Sturm sequences for five atoms in a Kerr cavity with three excitations

A boson a and a spin 5/2 have H = Ua†²a² + δa†a + g(a†S⁻ + aS⁺), with a†a + Sᶻ = 1/2. Enclose the two lowest levels E₀ and E₁ for
  (a) U = −2, δ = 4, g = 3
  (b) U = 1, δ = −3, g = 1
  (c) U = 3, δ = −3, g = 2
  (d) U = 1, δ = −1, g = 3

Bounds are rounded outwards (lower ones down, upper ones up), and square roots are rounded up. Percentages come from the rounded numbers as printed, and are rounded up.

(a) In the states with k photons, for k = 0 to 3, H is tridiagonal, and the squared element from k to k + 1 is cₖ = g²(k + 1)(3 − k)(k + 3). The diagonal is d = (0, 4, 4, 0), and c = (81, 144, 135). With √c ≤ (9, 12, 11.7), Gershgorin gives E₀ ≥ −19.7. Gaussian elimination writes H − E as a sum of squares, weighted by the pivots q₀ = d₀ − E and qₖ₊₁ = dₖ₊₁ − E − cₖ/qₖ. By Sylvester's law of inertia, as many are negative as there are levels below E. They are exact fractions, shown rounded:
E | pivots (rounded) | levels below E
−15.3 | 15.30, 14.01, 9.02, 0.33 | 0
−15.2 | 15.20, 13.87, 8.82, −0.11 | 1
−4.9 | 4.90, −7.63, 27.77, 0.04 | 1
−4.8 | 4.80, −8.08, 26.63, −0.27 | 2
So −15.3 < E₀ < −15.2 and −4.9 < E₁ < −4.8. E₁ − E₀ is 10.4 to within 1.0%.

(b) The diagonal is d = (0, −3, −4, −3), and c = (9, 16, 15). With √c ≤ (3, 4, 3.9), Gershgorin gives E₀ ≥ −11.9.
E | pivots (rounded) | levels below E
−9.4 | 9.40, 5.44, 2.46, 0.30 | 0
−9.3 | 9.30, 5.33, 2.30, −0.22 | 1
−4.1 | 4.10, −1.10, 14.71, 0.08 | 1
−4 | 4.00, −1.25, 12.80, −0.17 | 2
So −9.4 < E₀ < −9.3 and −4.1 < E₁ < −4. E₁ − E₀ is 5.3 to within 1.9%.

(c) The diagonal is d = (0, −3, 0, 9), and c = (36, 64, 60). With √c ≤ (6, 8, 7.8), Gershgorin gives E₀ ≥ −17.
E | pivots (rounded) | levels below E
−12.5 | 12.50, 6.62, 2.83, 0.32 | 0
−12.4 | 12.40, 6.50, 2.55, −2.14 | 1
−2.1 | 2.10, −18.04, 5.65, 0.48 | 1
−2 | 2.00, −19.00, 5.37, −0.18 | 2
So −12.5 < E₀ < −12.4 and −2.1 < E₁ < −2. E₁ − E₀ is 10.4 to within 1.0%.

(d) The diagonal is d = (0, −1, 0, 3), and c = (81, 144, 135). With √c ≤ (9, 12, 11.7), Gershgorin gives E₀ ≥ −23.7.
E | pivots (rounded) | levels below E
−18 | 18.00, 12.50, 6.48, 0.17 | 0
−17.9 | 17.90, 12.37, 6.26, −0.65 | 1
−5.1 | 5.10, −11.78, 17.32, 0.31 | 1
−5 | 5.00, −12.20, 16.80, −0.03 | 2
So −18 < E₀ < −17.9 and −5.1 < E₁ < −5. E₁ − E₀ is 12.9 to within 0.8%.